Zero-point energy of ⁷Li⁹Be from local energies

The ²Σ⁺ state of ⁷Li⁹Be, not rotating and with electron spin ignored, is modelled in cm⁻¹ on the whole line by

H = −9.615 d²/dx² + V, V = 3023y² + 630y³ + 150y⁴, y = 1 − e⁻ˣ < 1.

Here x = 1.5(r − 2.571) for a bond length r in Å, and the reduced mass 3.9449 u gives the kinetic coefficient K = 9.615. V was fitted to B3LYP/def2-TZVPP energies from 2.17 to 3.40 Å (rms error 1 cm⁻¹ about its unrounded minimum) and made to keep a single well outside that range; the rounded numbers define H.

Enclose the lowest eigenvalue E₀, and test the spectroscopic formulas for ⁷Li⁹Be against it. All claims are about this model, not about experiment.

Bounds, including any figure marked "at least", are rounded outwards (lower ones down, upper ones up). Slacks and percentages come from the printed numbers.

Expanding, V = 3023(x² − 0.7916x³ + 0.3203x⁴ + …). Perturbation theory then gives levels Y₀₀ + ωₑ(v + ½) − ωₑxₑ(v + ½)², with ωₑ = 2√(9.615·3023) = 340.97592, ωₑxₑ = 6.67667 and Dunham's constant Y₀₀ = −0.16291.

A Morse curve D(y − η)² has levels (2v + 1)√(KD)(1 − η) − K(v + ½)². With D = 2384.5 and η = −0.0102, V minus that curve is about −0.2481 − 48.64y + 638.5y² + 630y³ + 150y⁴, which is at least −1.15 (lowest at y = 0.036). So

E₀ ≥ √(9.615·2384.5)·1.0102 − 9.615/4 − 1.15 ≥ 149.4.

For A = d/dx + W(y), H = K A†A + U with U = V − KW² + K(1 − y)dW/dy, so E₀ ≥ min U. A linear W repeats the Morse comparison. A term wy² in W would cancel the 630y³ at w ≈ 1.85, and keeps U bounded below for |w| < √(150/9.615) = 3.95. Take

W = −0.3956 + 17.69y + 1.84y²,
U ≈ 168.585 − 0.1315y − 7.266y² + 4.071y³ + 117.4y⁴.

U has minima 168.472 at y = −0.185 and 168.470 at y = 0.168, so E₀ ≥ 168.47. That removes 99% of the Morse bound's slack. It is still 0.19 under the best upper bound below, 168.660882. In an uncertified grid solution the discarded K⟨A†A⟩ accounts for 0.00070 cm⁻¹, and the rest is the mean of U above the bound.

From above, take φ = exp(−17.35x − 17.7e⁻ˣ). Integrating by parts, 35.4⟨yⁿ⁺¹⟩ = (0.7 − n)⟨yⁿ⟩ + n⟨yⁿ⁻¹⟩, so ⟨y⟩ = 0.01977, ⟨y²⟩ = 0.0280810, ⟨y³⟩ = 8.60×10⁻⁵ and ⟨y⁴⟩ = 0.002374. The kinetic energy is 9.615·17.35/2, and

E₀ ≤ ⟨H⟩ ≈ 83.4101 + 84.8889 + 0.0541 + 0.3561, at most 168.710.

The local energy Hφ/φ ≈ 169.01 − 51.06y + 10.72y² + 630y³ + 150y⁴ has variance σ² = 50.370. Also V ≥ 2430(y + 0.03)² − 11, which puts E₁ above 439.6. Temple's inequality, E₀ ≥ ⟨H⟩ − σ²/(E₁ − ⟨H⟩), then lowers ⟨H⟩ by 50.370/(439.6 − 168.710) ≈ 0.1859, to E₀ ≥ 168.523.

Now multiply φ by a polynomial F(y). Any positive ψ gives Barta's bound E₀ ≥ min Hψ/ψ, which is the factorization with W = −ψ′/ψ; a linear program chooses F for it. Temple's bound uses the F of lowest energy (Ritz's). Each slack is the distance below 168.660882, relative to the anharmonic shift |E₀ − ωₑ/2| = 1.83.

degree ≤ | Barta | slack | Temple | slack | Ritz (upper) | time
0 | −4487.9 | 254000% | 168.523 | 7.5% | 168.710 | 300 ms
2 | −741.9 | 49800% | 168.54 | 6.6% | 168.708 | 400 ms
4 | 166.8 | 102% | 168.6580 | 0.16% | 168.66139 | 500 ms
6 | 168.50 | 8.8% | 168.660878 | 0.00022% | 168.660883 | 600 ms
8 | 168.641 | 1.1% | 168.660880 | 0.00011% | 168.660882 | 1.2 s

Barta's certificate for degree ≤ 6 is F = 1 + 0.0475y + 0.0311y² − 0.595y³ − 0.527y⁴ − 0.215y⁵ + 0.259y⁶. Its local energy dips to 168.510 at y = −0.416, 168.510 at y = −0.078 and 168.509 at y = 0.194, while φ has an rms width of 0.17 in y. Sturm's theorem shows that neither F nor (H − 168.5)(Fφ)/φ has a root with y ≤ 1.

Barta's bound passes Temple's for φ alone at degree 8. For ⁷Li⁹Be the best enclosure is 168.660880 ≤ E₀ ≤ 168.660882 cm⁻¹. Hence ωₑ/2 = 170.49 is too high by at least 1.8, ωₑ/2 − ωₑxₑ/4 = 168.819 is too high by at least 0.15 and ωₑ/2 − ωₑxₑ/4 + Y₀₀ = 168.65588 is too low by at least 0.0049.

Gaps and ratios use the printed bounds unless stated. Intermediate decimals and uncertified values are each rounded from full precision. The final lower bound is the table's at degree 8, and the worked certificates are lower rungs.